Rydberg blockade on a 10-site fragment of the face-centred cubic lattice, at detuning Δ = 3

Among 10 atoms, the blockaded pairs are 1–2, 2–5, 2–6, 2–7, 3–5, 3–8, 4–6, 4–10, 5–7, 5–8, 5–9, 6–7, 6–9, 6–10, 7–9. No such pair may be doubly excited. In units of half the Rabi frequency, H = −Σ σˣᵢ − Δk on the allowed configurations, where k counts excited atoms and Δ = 3. Bound the lowest energy E₀.

Bounds, including those on Hψ/ψ, ⟨k⟩ and the cliques' levels, are rounded outwards (lower ones down, upper ones up). Widths come from the printed bounds.

Keeping the blockade only inside the cliques {1,2}, {3,8}, {4,6,10}, {5,7,9} enlarges the space, which can only lower the energy. Each clique is then a superatom whose drive grows as √size, with lowest level −(3 + √(9 + 4×3))/2 > −3.792 and −(3 + √(9 + 4×2))/2 > −3.562, so E₀ ≥ −2×3.792 − 2×3.562 = −14.708.

Off-diagonal elements are ≤ 0, so E₀ ≥ min Hψ/ψ for any ψ > 0 (Barta). The N(k) configurations with k excitations leave at most F(k) atoms free to be excited. Take ψ = 1.39ᵏ. Then Hψ/ψ (last column) is lowest for an excited set that leaves the most free:
k | N | such a set | its free atoms | F | −k/1.39 − 3k − 1.39F ≥
0 | 1 | {} | {1…10} | 10 | −13.9
1 | 10 | {1} | {3…10} | 8 | −14.84
2 | 30 | {1,3} | {4,6,7,9,10} | 5 | −14.39
3 | 33 | {1,3,4} | {7,9} | 2 | −13.94
4 | 12 | {1,3,4,7} | {} | 0 | −14.88
So this ψ gives E₀ ≥ −14.88. From above, ψ = 2.2ᵏ weights the rows by N×4.84ᵏ ≈ 1, 48.4, 703, 3742, 6585. The unrounded weights give ⟨k⟩ ≥ 3.521, so E₀ ≤ −(3 + 2/2.2)⟨k⟩ ≤ −13.76.

Now let ψ be any function of k. Barta gives E₀ ≥ −14.44 if every ratio r(k) = ψ(k+1)/ψ(k) has F(k)r(k) ≤ 14.44 − 3k − k/r(k−1). Rounding each down:
  r(0) = 14.44/10 → 1.444
  r(1) = (14.44 − 3 − 1/1.444)/8 → 1.343
  r(2) = (14.44 − 6 − 2/1.343)/5 → 1.39
  r(3) = (14.44 − 9 − 3/1.39)/2 → 1.64
and finally 14.44 − 12 − 4/1.64 ≈ 0.00098 ≥ 0. This is a tridiagonal eigenproblem with squared off-diagonals (k+1)F(k) = 10, 16, 15, 8. Rayleigh's upper bound replaces F(k) by its mean (k+1)N(k+1)/N(k), giving 10, 2²×30/10 ≈ 12.0, 3²×33/30 ≈ 9.90, 4²×12/33 ≈ 5.82.

Or each excited atom brings its own factor:
atoms | neighbours | factor | true occupation ≈
1 | 1: {2} | 1.8 | 0.66
3, 4, 8, 10 | 3: {5,8} | 1.66 | 0.43
9 | 9: {5,6,7} | 1.68 | 0.64
2 | 2: {1,5,6,7} | 1.76 | 0.22
7 | 7: {2,5,6,9} | 1.64 | 0.23
5, 6 | 5: {2,3,7,8,9} | 0.42 | 0.001
Of the 86 configurations, none is worse than the first of these three:
  {1,3,4,7} excited, none free: −12 − 1/1.8 − 2/1.66 − 1/1.64 ≥ −14.371
  {2,3,4,9} excited, none free: −12 − 1/1.76 − 2/1.66 − 1/1.68 ≥ −14.369
  {3,4,9} excited, {1,2} free: −9 − 2/1.66 − 1/1.68 − 1.8 − 1.76 ≥ −14.361
So E₀ ≥ −14.371, against −14.88 with one factor.

Barta's and Rayleigh's bounds, each optimized separately, with parameters counted after symmetry and widths relative to the 2.1113 that driving provably gains below −12:
  ψ(k), from the two tridiagonal eigenvalues (4 parameters): [−14.4388, −13.7773], 31%
  a factor per excited atom (6 parameters): [−14.3664, −14.0892], 13%
  × a function of k (9 parameters): [−14.2853, −14.0895], 9.3%
  × a factor per free atom (13 parameters): [−14.1361, −14.1099], 1.2%
  × second-neighbour pair factors (18 parameters): [−14.1313, −14.1100], 1.0%
  eigenvector (all 86 configurations): [−14.1114, −14.1113]

Eigenvectors also give E₀ ≥ −13.2512 at Δ = 2.75 and −14.9862 at 3.25. By concavity in Δ, the ground state's ⟨k⟩ lies between 4(14.1113 − 13.2512) = 3.4404 and 4(14.9862 − 14.1113) = 3.4996. So a measurement finds one of the 12 maximum independent sets with probability ≥ ⟨k⟩ − 3 ≥ 0.4404 (numerically 0.57).